A lower bound from overlapping impurity models for a 12-site piece of the triangular lattice in the Hubbard model

The sites, with one orbital each, lie on a triangular grid:

     1
   2   3   4   5   6
 7   8   9  10  11
              12

The 21 nearest-neighbour bonds are 1–2–3–4–5–6, 7–8–9–10–11–12, 1–3, 2–7, 2–8, 3–8, 3–9, 4–9, 4–10, 5–10, 5–11, 6–11 and 10–12. The Hamiltonian is H = −t Σ hᵢⱼ + U Σ nᵢ↑nᵢ↓, where hᵢⱼ = Σσ (c†ᵢσ cⱼσ + h.c.) hops along a bond. Here t = 1 and U = 1, so energies are in units of t.

We bound E₀, the lowest energy of this finite lattice model with six electrons, by writing H as small impurity models plus free electrons.

Bounds are rounded outwards (lower ones down, upper ones up, after a tiny safety margin that can shift even round values). Gaps and their percentages come from the printed numbers.

The one-electron levels are −3.852, −2.994, −1.371, −0.715, −0.554, 0.152, 1, 1.204, 1.480, 1.521, 2.052 and 2.077, so six free electrons close a shell below a gap of 0.656. The best determinant found gives −15.614 and a Lanczos vector of spin 0 over 48,400 determinants gives E₀ ≤ −15.686. The difference, 0.072, serves as the correlation energy.

Let P be the spin-summed density matrix of free electrons at a temperature τ. For τ = 0.1, the best of seven tried for single sites, the chemical potential is −1.05 and the occupations, each rounded from its full value, are over 1.99 (×2), 1.92, 0.07, 0.01 and under 0.01 (×7). In P, site i is tied to just one other orbital, its bath fᵢ ∝ Σ Pᵢⱼcⱼ over j ≠ i. Since n↑n↓ = 0.5(n − 1)² + 0.5(n − 1), we take from H, for each site, the two-orbital piece 0.5(nᵢ − 1)² − vΣσ(c†ᵢσfᵢσ + h.c.) + a(nᵢ − 1) + b(Σσ f†ᵢσfᵢσ − 1), with fᵢ normalized. What remains has no interaction, and the lowest energies of all the parts add up to a lower bound, although the fᵢ overlap. A piece's lowest energy is taken over all electron numbers. Below, fᵢ is row i of 100P, rounded and without its smallest entries, for the first of the equivalent sites; v, a and b are tuned; and the slack is the piece's mean in the symmetry-averaged trial state less its bound.

sites | fᵢ ∝ | v | a | b | energy ≥ | slack
1, 12 | 39c₂ + 29c₈ + 27c₇ + 25c₃ − 8c₁₀ − 5c₄ + 5c₆ + 3c₉ | 0.04 | 0.58 | 0.02 | −0.1001 | 0.013
2, 11 | 51c₇ + 51c₈ + 39c₁ + 36c₃ − 17c₄ − 15c₁₀ + 14c₆ + 10c₁₁ − 3c₅ − 3c₉ | 0.76 | 1.28 | 0.52 | −1.4235 | 0.006
3, 10 | 46c₉ + 42c₈ + 36c₂ + 35c₄ + 25c₁ + 17c₇ − 15c₁₁ − 14c₆ + 12c₁₀ − 8c₁₂ | 0.46 | 0.59 | −0.12 | −0.8579 | 0.012
4, 9 | 61c₉ + 46c₁₀ + 35c₃ − 22c₇ + 20c₅ − 17c₂ − 13c₆ + 7c₈ − 5c₁ − 3c₁₁ + 3c₁₂ | 0.38 | 0.78 | 0.25 | −0.6453 | 0.015
5, 8 | 51c₁₁ + 42c₁₀ + 35c₆ + 29c₁₂ + 20c₄ + 7c₉ − 4c₈ − 3c₂ | 0.28 | 0.21 | −0.48 | −0.5426 | 0.019
6, 7 | 51c₁₁ + 35c₅ + 27c₁₂ − 22c₉ + 17c₁₀ + 16c₇ + 14c₂ − 14c₃ − 13c₄ + 5c₁ | 0.16 | 0.7 | 0.08 | −0.3109 | 0.014

The 12 pieces add up to at least −7.7606. H's one-body matrix less theirs has eigenvalues e = −3.135, −2.321, −1.513, −1.503, −1.367, −1.283, −0.317, −0.212, 0.086, 0.527, 0.981 and 1.237, and the remainder is Σ e(n − 1) over those orbitals, plus (U/2)(6 − 12) = −3. With 6 electrons Σ e(n − 1) is at least −5.119, so E₀ ≥ −3 − 5.119 − 7.7606 = −15.8796. The 12 pieces' slacks add up to 0.158, which is 82% of the 0.1936 between this and the upper bound. The pieces take so much hopping that the gap at the Fermi level shrinks from 0.656 to 0.010 in the remainder.

With P unrounded, τ sets how far the baths reach. A piece can also be a bond with its baths (orthogonalized to it and each other), any one-body terms and tuned shares of U. Each bound is found and verified in about 0.3 s for sites and 4.0 s for bonds, and gaps are shares of the correlation energy.

τ | neighbours' share of Σ Pᵢⱼ², i ≠ j | E₀ ≥ from 12 sites | gap | E₀ ≥ from 21 bonds | gap
0.1 | 82% | −15.844 | 219% | −15.740 | 75%
0.2 | 87% | −15.902 | 300% | −15.773 | 121%
0.3 | 90% | −15.995 | 429% | −15.782 | 133%
0.5 | 93% | −16.082 | 550% | −15.785 | 138%
0.7 | 95% | −16.111 | 590% | −15.795 | 151%
1 | 96% | −16.146 | 639% | −15.812 | 175%
2 | 98% | −16.198 | 711% | −15.839 | 213%

Without baths, the bounds and gaps are −16.435 (1040%) for sites, −16.319 (879%) for bonds, −16.078 (544%) for triples and −15.958 (378%) for connected sets of four. At best, −15.740 ≤ E₀ ≤ −15.686. At other U, the best of those temperatures give:

U | best determinant | E₀ ≤ | τ | E₀ ≥ from sites | gap | τ | E₀ ≥ from bonds | gap
0.5 | −16.0225 | −16.0412 | 0.1 | −16.0886 | 253% | 0.1 | −16.0580 | 90%
2 | −14.805 | −15.078 | 0.1 | −15.556 | 175% | 0.1 | −15.252 | 64%
4 | −13.294 | −14.173 | 0.2 | −15.261 | 124% | 0.1 | −14.677 | 57%
8 | −11.124 | −13.113 | 0.2 | −15.003 | 95% | 0.1 | −14.188 | 54%